A ground-state bootstrap for a spin-½ chain with XXX, XZ and ZX terms

Each site n ∈ ℤ has a spin ½, with Pauli matrices Xₙ, Yₙ, Zₙ, and

H = Σₙ [−XₙXₙ₊₁Xₙ₊₂ + XₙZₙ₊₁ + ZₙXₙ₊₁].

Without a trial state, bound ⟨XₙXₙ₊₁Xₙ₊₂⟩ and the energy per site, e, in every translation-invariant ground state.

Bounds are rounded outwards (lower ones down, upper ones up). Widths and percentages come from the printed bounds.

A ground state is stationary and no local operator A can lower its energy, so ⟨[H, A]⟩ = 0 and ⟨A†[H, A]⟩ ≥ 0. Here

[H, Xₙ] = 2i(Xₙ₋₁Yₙ + YₙXₙ₊₁),
[H, Yₙ] = 2i(−Xₙ₋₁Xₙ + Zₙ₋₁Zₙ − XₙXₙ₊₁ + ZₙZₙ₊₁ − Xₙ₋₂Xₙ₋₁Zₙ − Xₙ₋₁ZₙXₙ₊₁ − ZₙXₙ₊₁Xₙ₊₂),
[H, Zₙ] = 2i(−Zₙ₋₁Yₙ − YₙZₙ₊₁ + Xₙ₋₂Xₙ₋₁Yₙ + Xₙ₋₁YₙXₙ₊₁ + YₙXₙ₊₁Xₙ₊₂).

A semidefinite program over locally translation-invariant density matrices on four spins gives only ⟨XₙXₙ₊₁Xₙ₊₂⟩ ≥ −1. Each line adds one equation, or the real part of one inequality, rescaled and with its strings translated to the origin. It was picked for its gain and brevity, from up to 12 violated ones tried at that step. Its value at the previous optimum and the program's new bound follow. Any last steps that gained almost nothing are left out.
- A = 3Z₁ + iY₁Z₂: ⟨12X₁Z₂ + 10Z₁X₂ + 6Z₁Z₃ − 29X₁X₂X₃ − 6X₁X₂Z₄⟩ ≤ −6 (was 29.00), and now ⟨XₙXₙ₊₁Xₙ₊₂⟩ ≥ −0.268.
- A = X₁Y₂: ⟨X₁ + Z₁X₂ + X₁Z₃ + X₁X₂X₃ − X₁Y₂Y₃ − X₁Z₂Z₃ + X₁Z₂X₃X₄⟩ = 0 (was −1.00), and now ⟨XₙXₙ₊₁Xₙ₊₂⟩ ≥ −0.241.
- A = X₁ − iY₁X₂: ⟨2X₁Z₂ + 4Z₁X₂ + 2X₁X₃ − 3X₁X₂X₃⟩ ≤ −2 (was −1.47), and now ⟨XₙXₙ₊₁Xₙ₊₂⟩ ≥ −0.223.
- A = Y₁: ⟨2X₁X₂ − 2Z₁Z₂ + X₁X₂Z₃ + X₁Z₂X₃ + Z₁X₂X₃⟩ = 0 (was −0.45), and now ⟨XₙXₙ₊₁Xₙ₊₂⟩ ≥ −0.216.

Starting afresh from ⟨XₙXₙ₊₁Xₙ₊₂⟩ ≤ 1:
- A = X₁Y₂: ⟨X₁ + Z₁X₂ + X₁Z₃ + X₁X₂X₃ − X₁Y₂Y₃ − X₁Z₂Z₃ + X₁Z₂X₃X₄⟩ = 0 (was 1.00), and now ⟨XₙXₙ₊₁Xₙ₊₂⟩ ≤ 0.964.
- A = Y₁X₂: ⟨X₁ + X₁Z₂ + Z₁X₃ + X₁X₂X₃ − Y₁Y₂X₃ − Z₁Z₂X₃ + X₁X₂Z₃X₄⟩ = 0 (was 0.48), and now ⟨XₙXₙ₊₁Xₙ₊₂⟩ ≤ 0.946.
- A = 2X₁ + iY₁ + Z₁: ⟨8X₁ − 4Z₁ + 8X₁X₂ − 7X₁Z₂ − 7Z₁X₂ + 4Z₁Z₂ + 2X₁X₃ + 6X₁X₂X₃ − 2X₁X₂Z₃ − 2X₁Z₂X₃ − 2Z₁X₂X₃⟩ ≥ 0 (was −0.93), and now ⟨XₙXₙ₊₁Xₙ₊₂⟩ ≤ 0.940.

Starting afresh from e ≤ 1.625:
- A = Y₁ − iZ₁Z₂: ⟨4X₁Z₂ + 2Y₁Y₂ + 4Z₁X₂ + 2Z₁Z₃ − 5X₁X₂X₃ − 2X₁X₂Z₄⟩ ≤ −2 (was 8.99), and now e ≤ 0.202.
- A = 2X₁ − 2iY₁X₂ − iZ₁Y₂: ⟨5X₁Z₂ − 4Y₁Y₂ + 19Z₁X₂ + 4X₁X₃ − 4Z₁Z₃ − 14X₁X₂X₃ + 4X₁X₂Z₄⟩ ≤ −8 (was 10.63), and now e ≤ 0.004.
- A = X₂ − iX₁Y₂ − iY₁Z₂: ⟨7X₁Z₂ − 2Y₁Y₂ + Z₁X₂ − 2Z₁Z₃ − 5X₁X₂X₃ + 2Z₁X₃X₄⟩ ≤ −2 (was 6.22), and now e ≤ −0.278.

The state may be averaged over complex conjugation and over the Pauli strings that commute with H, which settles many equations. With the remaining ones that fit the window (for single strings A within it), and the inequalities of all A on k adjacent spins, the bounds are as follows. Widths are those of e, relative to the estimate |e| ≈ 1.55883 from the trial state below.

spins | k | equations | ⟨XₙXₙ₊₁Xₙ₊₂⟩ | e | width / |e| | time
3 | 1 | 1 | −0.408 to 1 | −1.733 to 0.001 | 111% | 0.06 s
4 | 2 | 6 | −0.124 to 0.798 | −1.625 to −0.707 | 59% | 0.2 s
5 | 3 | 28 | 0.072 to 0.633 | −1.5680 to −1.007 | 36% | 2 s
6 | 3 | 120 | 0.123 to 0.608 | −1.568 to −1.050 | 33% | 34 s

A matrix-product state of bond dimension 16 has ⟨XₙXₙ₊₁Xₙ₊₂⟩ = 0.6008 and proves e ≤ −1.55883. On five spins:

conditions | ⟨XₙXₙ₊₁Xₙ₊₂⟩
equations only | −0.876 to 0.876
equations, k = 1 | −0.255 to 0.874
equations, k = 2 | −0.054 to 0.772
equations, k = 3 | 0.072 to 0.633
e ≤ −1.55883 only | 0.445 to 0.671
equations, k = 3, e ≤ −1.55883 | 0.519 to 0.605

The interval from commutators, of width 0.561, is 2.5 times wider than the one from the trial energy, of width 0.226. On five spins positivity alone gives e ≥ −1.5692, and commutators raise that to −1.5680, closing about 12% of its gap to −1.55883. Without a trial state, the best bounds are 0.123 ≤ ⟨XₙXₙ₊₁Xₙ₊₂⟩ ≤ 0.608 and −1.568 ≤ e ≤ −1.050. They come from the first table's row for six spins. The programs' certificates are not printed.